Ising chain, with J₁, J₂, J₃, J₄ and h

An infinite chain has spins σ = ±1. The energy is the sum over i of w = J₁σᵢ₋₁σᵢ + J₂σᵢ₋₂σᵢ + J₃σᵢ₋₃σᵢ + J₄σᵢ₋₄σᵢ − hσᵢ. Bound the least energy per site, E₀, over all sequences, for (J₁, J₂, J₃, J₄, h) = (−3, 6, 4, −2, 6), (5, 5, 5, 1, 26) and (4, 2, 4, 3, 2).

A sequence is a walk v → v′ on 16 states, the last four symbols, and w(x) is the cost of appending x. For any function u, u(v′) − u(v) telescopes, so E₀ ≥ min [w + u(v′) − u(v)] over all steps. Any cycle's mean cost is an upper bound, and the best u reaches the minimum mean cycle.

For (−3, 6, 4, −2, 6), no step is cheaper than appending + to +−−+, so E₀ ≥ −3 − 6 − 4 − 2 − 6 = −21. Howard's policy iteration chooses one step p from each state, at first the cheapest. It keeps the best cycle, reroutes the states that miss it, and solves u(v) = w − (cycle mean) + u(v′) along p. The next round takes the steps of least w + u(v′). The table gives each round's p, after rerouting, and its u.

v | w(+) | w(−) | p₁ | u₁
++++ | −1 | 1 | − | 46/5
+++− | 5 | −5 | − | 0
++−+ | −13 | 13 | + | −2/5
++−− | −7 | 7 | + | −16/5
+−++ | −9 | 9 | + | 22/5
+−+− | −3 | 3 | + | 44/5
+−−+ | −21 | 21 | + | −22/5
+−−− | −15 | 15 | + | −36/5
−+++ | 3 | −3 | − | 26/5
−++− | 9 | −9 | − | −4
−+−+ | −9 | 9 | + | 18/5
−+−− | −3 | 3 | + | 4/5
−−++ | −5 | 5 | + | 42/5
−−+− | 1 | −1 | − | 8
−−−+ | −17 | 17 | + | −2/5
−−−− | −11 | 11 | + | −16/5

Round 1: repeating (−+++−) gives E₀ ≤ −41/5. Take u = u₁. Then no excess Δ = w + u(v′) − u(v) + 41/5 is negative:

v | u | Δ(+) | Δ(−)
++++ | 46/5 | 36/5 | 0
+++− | 0 | 64/5 | 0
++−+ | −2/5 | 0 | 152/5
++−− | −16/5 | 0 | 56/5
+−++ | 22/5 | 0 | 44/5
+−+− | 44/5 | 0 | 16/5
+−−+ | −22/5 | 0 | 208/5
+−−− | −36/5 | 0 | 136/5
−+++ | 26/5 | 76/5 | 0
−++− | −4 | 104/5 | 0
−+−+ | 18/5 | 0 | 112/5
−+−− | 4/5 | 0 | 16/5
−−++ | 42/5 | 0 | 4/5
−−+− | 8 | 24/5 | 0
−−−+ | −2/5 | 0 | 168/5
−−−− | −16/5 | 0 | 96/5

Δ vanishes along ++−− → +−−+ → −−++ → −+++ → +++− → ++−−, which repeats (+++−−), so E₀ = (J₁ − 3J₂ − 3J₃ + J₄ − h)/5 = −41/5. No other cycle ties. A cheapest fault, …(+++−−) ++−− (+++−−)…, pays 4/5 on −−++ → −++−. Now vary h ≥ 0 alone. As E₀ is concave, certificates at the crossings and limits (not shown) prove the whole table.

a ground state | E₀ | range
(++−−) | −8 | 0 ≤ h ≤ 5
(+++−−) | (−35 − h)/5 | 5 ≤ h ≤ 15
(+) | 5 − h | h ≥ 15

For (5, 5, 5, 1, 26), no step is cheaper than appending + to −−−−, so E₀ ≥ −5 − 5 − 5 − 1 − 26 = −42.

v | w(+) | w(−) | p₁ | u₁ | p₂ | u₂ | p₃ | u₃
++++ | −10 | 10 | + | 0 | − | 22 | − | 0
+++− | −20 | 20 | + | −32 | + | 0 | + | −112/5
++−+ | −20 | 20 | + | −22 | + | 8 | + | −74/5
++−− | −30 | 30 | + | −54 | + | −22 | + | −222/5
+−++ | −20 | 20 | + | −12 | + | 16 | + | −36/5
+−+− | −30 | 30 | + | −44 | + | −12 | + | −172/5
+−−+ | −30 | 30 | + | −34 | + | −4 | + | −134/5
+−−− | −40 | 40 | + | −66 | + | −34 | + | −282/5
−+++ | −12 | 12 | + | −2 | − | 24 | + | 2/5
−++− | −22 | 22 | + | −34 | + | −2 | + | −122/5
−+−+ | −22 | 22 | + | −24 | + | 6 | + | −84/5
−+−− | −32 | 32 | + | −56 | + | −24 | + | −232/5
−−++ | −22 | 22 | + | −14 | + | 14 | + | −46/5
−−+− | −32 | 32 | + | −46 | + | −14 | + | −182/5
−−−+ | −32 | 32 | + | −36 | + | −6 | + | −144/5
−−−− | −42 | 42 | + | −68 | + | −36 | + | −292/5

Gaps are relative to the full range of the energy per site, from the minimum to the maximum mean cycle, 272/5.
Round 1: repeating (+) gives E₀ ≤ −10. The worst step, ++++ → +++−, gives E₀ ≥ 10 − 32 = −22, a gap of 22%.
Round 2: repeating (+++−) gives E₀ ≤ −12. The worst step, −+++ → ++++, gives E₀ ≥ −12 + 22 − 24 = −14, a gap of 3.7%.
Round 3: repeating (−++++) gives E₀ ≤ −62/5. Take u = u₃. Then no excess Δ = w + u(v′) − u(v) + 62/5 is negative:

v | u | Δ(+) | Δ(−)
++++ | 0 | 12/5 | 0
+++− | −112/5 | 0 | 52/5
++−+ | −74/5 | 0 | 64/5
++−− | −222/5 | 0 | 152/5
+−++ | −36/5 | 0 | 76/5
+−+− | −172/5 | 0 | 152/5
+−−+ | −134/5 | 0 | 164/5
+−−− | −282/5 | 0 | 252/5
−+++ | 2/5 | 0 | 8/5
−++− | −122/5 | 0 | 72/5
−+−+ | −84/5 | 0 | 84/5
−+−− | −232/5 | 0 | 172/5
−−++ | −46/5 | 0 | 96/5
−−+− | −182/5 | 0 | 172/5
−−−+ | −144/5 | 0 | 184/5
−−−− | −292/5 | 0 | 272/5

Δ vanishes along +++− → ++−+ → +−++ → −+++ → ++++ → +++−, which repeats (++++−), so E₀ = (J₁ + J₂ + J₃ + J₄ − 3h)/5 = −62/5. No other cycle ties. A cheapest fault, …(++++−) +++− (++++−)…, pays 8/5 on −+++ → +++−. Now vary h ≥ 0 alone.

a ground state | E₀ | range
(+++−−−) | −16/3 | 0 ≤ h ≤ 8/3
(+++−−) | (−24 − h)/5 | 8/3 ≤ h ≤ 58/3
(+++−) | (2 − h)/2 | 58/3 ≤ h ≤ 22
(++++−) | (16 − 3h)/5 | 22 ≤ h ≤ 32
(+) | 16 − h | h ≥ 32

For (4, 2, 4, 3, 2), no step is cheaper than appending + to −−−−, so E₀ ≥ −4 − 2 − 4 − 3 − 2 = −15.

v | w(+) | w(−) | p₁ | u₁ | p₂ | u₂ | p₃ | u₃
++++ | 11 | −11 | − | −8 | − | −20/3 | − | −20/3
+++− | 3 | −3 | − | 0 | − | 0 | − | 0
++−+ | 7 | −7 | − | −4 | − | 28/3 | − | 8
++−− | −1 | 1 | + | 0 | − | −4/3 | − | −4/3
+−++ | 3 | −3 | − | −4 | − | 22/3 | + | 20/3
+−+− | −5 | 5 | + | 0 | + | 12 | − | 32/3
+−−+ | −1 | 1 | − | −2 | + | 4 | + | 4
+−−− | −9 | 9 | + | −12 | + | −20/3 | + | −20/3
−+++ | 5 | −5 | − | −2 | − | −2/3 | − | −2/3
−++− | −3 | 3 | + | −4 | − | 6 | − | 6
−+−+ | 1 | −1 | − | 2 | + | 38/3 | + | 12
−+−− | −7 | 7 | + | −6 | + | 4/3 | + | 4/3
−−++ | −3 | 3 | + | −2 | + | 2/3 | + | 2/3
−−+− | −11 | 11 | + | −6 | + | 6 | + | 16/3
−−−+ | −7 | 7 | + | −6 | + | −2 | + | −2
−−−− | −15 | 15 | + | −18 | + | −38/3 | + | −38/3

Gaps are relative to the full range, 58/3.
Round 1: repeating (+−) gives E₀ ≤ −3. The worst step, ++−− → +−−−, gives E₀ ≥ 1 − 12 = −11, a gap of 41%.
Round 2: repeating (−−+++−) gives E₀ ≤ −13/3. The worst step, +−+− → −+−−, gives E₀ ≥ 5 + 4/3 − 12 = −17/3, a gap of 6.9%.
Round 3: repeating (−−+++−) gives E₀ ≤ −13/3. Take u = u₃. Then no excess Δ = w + u(v′) − u(v) + 13/3 is negative:

v | u | Δ(+) | Δ(−)
++++ | −20/3 | 46/3 | 0
+++− | 0 | 46/3 | 0
++−+ | 8 | 10 | 0
++−− | −4/3 | 26/3 | 0
+−++ | 20/3 | 0 | 2/3
+−+− | 32/3 | 2/3 | 0
+−−+ | 4 | 0 | 20/3
+−−− | −20/3 | 0 | 22/3
−+++ | −2/3 | 10/3 | 0
−++− | 6 | 10/3 | 0
−+−+ | 12 | 0 | 2
−+−− | 4/3 | 0 | 10/3
−−++ | 2/3 | 0 | 38/3
−−+− | 16/3 | 0 | 34/3
−−−+ | −2 | 0 | 56/3
−−−− | −38/3 | 0 | 58/3

Δ vanishes along +−−− → −−−+ → −−++ → −+++ → +++− → ++−− → +−−−, which repeats (+++−−−), so E₀ = (J₁ − J₂ − 3J₃ − J₄)/3 = −13/3. No other cycle ties. A cheapest fault, …(+++−−−) ++++−−− (+++−−−)…, pays 10/3 on −+++ → ++++. Now vary h ≥ 0 alone.

a ground state | E₀ | range
(+++−−−) | −13/3 | 0 ≤ h ≤ 16/3
(++++−−−) | (−25 − h)/7 | 16/3 ≤ h ≤ 10
(++++−+−) | (−5 − 3h)/7 | 10 ≤ h ≤ 58/3
(++++−) | (13 − 3h)/5 | 58/3 ≤ h ≤ 26
(+) | 13 − h | h ≥ 26